A two-dimensional exciton moving across a magnetic field

An electron and a hole with mass ratio m_h/m_e = 4 have pseudomomentum K = 1 across a field B = 4, which puts their guiding centres K/B = 0.25 apart. In units with reduced mass and Coulomb coupling 1, their relative motion has H = ½(p + A)² + 1.28(x − 0.25)² + 1.28y² − 1/r, with A = (−1.2y, 1.2x). Enclose E, the lowest level, in the 2D continuum.

Bounds, including intermediate ones, are rounded outwards (lower ones down, upper ones up). Gaps and percentages come from the printed numbers.

Expanded, H = H₀ − 1/r with H₀ = ½p² + 2r² − 0.64x + 1.2L_z + 0.08. Its normal modes have Ω⁴ − 10.88Ω² + 6.5536 = 0, or Ω = 0.8 and 3.2. So its spectrum starts at E₀ = 2.

By the diamagnetic inequality, 0.44(p + A)² − 1/r ≥ −2/0.88. The rest of H is at least 0.572, so E ≥ −1.701. Giving 0.285p² to the attraction puts its level n = 1/2 at −2/0.57. Then H₀ − 0.285p² has Ω⁴ − 6.32Ω² + 0.0784 = 0, or Ω = 0.1115 and 2.511; and a classical minimum of −0.2345, so it's at least 1.076. Together, E ≥ −2.433. From above, the trial function e^(−λr) with n, m = 1/2, 0 has ⟨H⟩ = 0.5λ² − 2λ + 0.08 + 3/λ², and λ = 2.4 gives E ≤ −1.319.

To prove E ≥ ε, show that H − ε has no negative eigenvalue. For a share t of the kinetic energy, write H − ε = [t(p² + λ²)/2 − 1/r] + W. The bracket is diagonal in the Sturmians, which are Coulomb functions with the common exponent λ and ⟨1/r⟩ = 1. Its entries are tλn − 1, with n = radial nodes + |m| + ½, so only the first few are negative. If W ≥ 0, then W ≥ WP(PWP)⁻¹PW for any projector P (Aronszajn), and with P on a few Sturmians that leaves a finite matrix. For one function φ, with w = ⟨s, Wφ⟩ on each Sturmian s, the determinant changes sign, so that one negative eigenvalue is lifted, if ⟨φ, Wφ⟩ + Σw²/(tλn − 1) < 0. Sturmians left out of a table have w = 0.

Take t = 0.565, λ = 3 and ε = −1.443. Then H₀ − 0.2825p² has Ω⁴ − 6.36Ω² + 0.09 = 0, or Ω = 0.11909 and 2.5191; and a classical minimum of −0.21696, so it's at least 1.1021. That is at least ε + tλ²/2 = 1.0995, so W ≥ 0. For the single Sturmian φ with n, m = 1/2, 0, which L_z annihilates,
  Wφ = [0.6525/r − 2.977 + 2r² − 0.64x]φ.
The table has each operator's element between s and φ at λ = 1. By scaling, w is their sum with the weights −2.977/3 ≈ −0.99233, 2/3³ ≈ 0.074074 and −0.64/3² ≈ −0.071111, plus 0.6525 for s = φ.
s (n, m) | overlap | r² | x | w | tλn − 1 | w²/(tλn − 1)
1/2, 0 | 1/2 | 3/4 | 0 | 0.2119 | −0.1525 | −0.2944
3/2, 0 | −1/2 | −9/4 | 0 | 0.3295 | 1.5425 | 0.07039
3/2, 1 | 0 | 0 | 3√2/8 | −0.03771 | 1.5425 | 9.2e-4
3/2, −1 | 0 | 0 | 3√2/8 | −0.03771 | 1.5425 | 9.2e-4
5/2, 0 | 0 | 9/4 | 0 | 0.1667 | 3.2375 | 0.008583
5/2, 1 | 0 | 0 | −√6/8 | 0.02177 | 3.2375 | 1.5e-4
5/2, −1 | 0 | 0 | −√6/8 | 0.02177 | 3.2375 | 1.5e-4
7/2, 0 | 0 | −3/4 | 0 | −0.05556 | 4.9325 | 6.3e-4
The last column and ⟨φ, Wφ⟩ = 0.2119 add up to −7.6e-4 < 0. That lifts the bracket's only negative entry, so E ≥ −1.443.

A mixture φ = Σ c·s does better, at t = 0.36, λ = 4 and ε = −1.41. Then H₀ − 0.18p² has Ω⁴ − 8Ω² + 1.2544 = 0, or Ω = 0.4 and 2.8; and a classical minimum of −0.03703, so it's at least 1.5629. That covers ε + tλ²/2 = 1.47. With ⟨X⟩ for ⟨s, Xφ⟩ at λ = 4,
  w = ⟨s, Wφ⟩ = 2.56·n·c − 6.51⟨1⟩ + 2⟨r²⟩ − 0.64⟨x⟩, as L_z annihilates φ.
s (n, m) | c | ⟨1⟩ | ⟨r²⟩ | ⟨x⟩ | w | tλn − 1 | w²/(tλn − 1)
1/2, 0 | 5 | 0.75000 | 0.093750 | 0 | 1.7050 | −0.28 | −10.382
3/2, 0 | −1 | −1.0000 | −0.32813 | 0 | 2.0137 | 1.16 | 3.4957
3/2, 1 | 0 | 0 | 0 | 0.26517 | −0.16971 | 1.16 | 0.0248
3/2, −1 | 0 | 0 | 0 | 0.26517 | −0.16971 | 1.16 | 0.0248
5/2, 0 | 0 | 0.25000 | 0.42188 | 0 | −0.78374 | 2.6 | 0.23625
5/2, 1 | 0 | 0 | 0 | −0.22964 | 0.14697 | 2.6 | 0.00831
5/2, −1 | 0 | 0 | 0 | −0.22964 | 0.14697 | 2.6 | 0.00831
7/2, 0 | 0 | 0 | −0.234375 | 0 | −0.46875 | 4.04 | 0.0544
7/2, 1 | 0 | 0 | 0 | 0.054127 | −0.034641 | 4.04 | 2.97e-4
7/2, −1 | 0 | 0 | 0 | 0.054127 | −0.034641 | 4.04 | 2.97e-4
9/2, 0 | 0 | 0 | 0.046875 | 0 | 0.093750 | 5.48 | 0.00160
Here Σ cw = 6.511 and the last column sums to −6.527. Their total is negative, so E ≥ −1.41.

Now P takes all Sturmians with n ≤ N. The upper bound is Rayleigh–Ritz's in the same shells, with its own λ, and both are checked in interval arithmetic.
N | functions | λ | t | lower | upper | gap/binding | seconds, given λ
1/2 | 1 | 3 | 0.565 | −1.441 | −1.319 | 0.036 | 0.02
3/2 | 4 | 3.5 | 0.457 | −1.3990 | −1.378 | 0.0062 | 0.02
5/2 | 9 | 5 | 0.2487 | −1.3949 | −1.3868 | 0.0024 | 0.03
9/2 | 25 | 6 | 0.1774 | −1.39136 | −1.39107 | 8.6e-5 | 0.04
13/2 | 49 | 6 | 0.1774 | −1.391192 | −1.3911740 | 5.3e-6 | 0.06
19/2 | 100 | 6 | 0.17 | −1.391178815 | −1.391178751 | 1.9e-8 | 0.03
The binding energy obeys 3.391178751 ≤ E₀ − E ≤ 3.391178815, and relative gaps use its lower end. The earlier lower bounds fall short of the best upper one by 9.1% (diamagnetic inequality), 31% (shared kinetic energy), 1.5% (one-function projection) and 0.56% (mixture).

Perturbation theory from −2 adds 0.83 at first order, and −159/256 (|m| = 0) and −0.0336 (|m| = 1) at second order. Its total, −1.825, is below the best lower bound by 13% of the binding energy.

Keeping only the lowest angular momenta, at N = 9/2 and the same λ, with t searched afresh:
max abs(m) | its weight in ψ at N = 19/2 (uncertified) | lower | upper
0 | 0.99670 | −1.3959 | −1.379
1 | 0.00328 | −1.39137 | −1.39102
2 | 1.2e-5 | −1.39136 | −1.39107
3 | 5.9e-8 | −1.39136 | −1.39107

The best Ritz function's moments (uncertified), with the first trial's in brackets, are ⟨1/r⟩ ≈ 4.66 (4.80), ⟨x²⟩ ≈ 0.114 (0.130), ⟨y²⟩ ≈ 0.111 (0.130), ⟨x⟩ ≈ 0.0364 (0) and ⟨L_z⟩ ≈ −0.00178 (0).

Varying K/B, which leaves E₀ the same:
K/B | binding at least | at most
0.025 | 3.4588 | 3.4590
0.15 | 3.4348 | 3.4351
0.25 | 3.3911 | 3.3912
0.325 | 3.3440 | 3.3441

The lowest level of H + gx is concave in g, and its slope is the mean ⟨x⟩. So the chords between lower bounds at ±g and E ≤ −1.391178751 enclose that mean.
g | lower at g | lower at −g | mean ≥ | ≤
0.2 | −1.385048232 | −1.399645884 | 0.030 | 0.043
0.02 | −1.390461510 | −1.391919469 | 0.0358 | 0.0371
0.002 | −1.391106035 | −1.391251829 | 0.03635 | 0.03654
The exciton's velocity is dE/dK = 0.64·(0.25 − ⟨x⟩), so 0.13661 ≤ dE/dK ≤ 0.13674, against 0.16 without the field.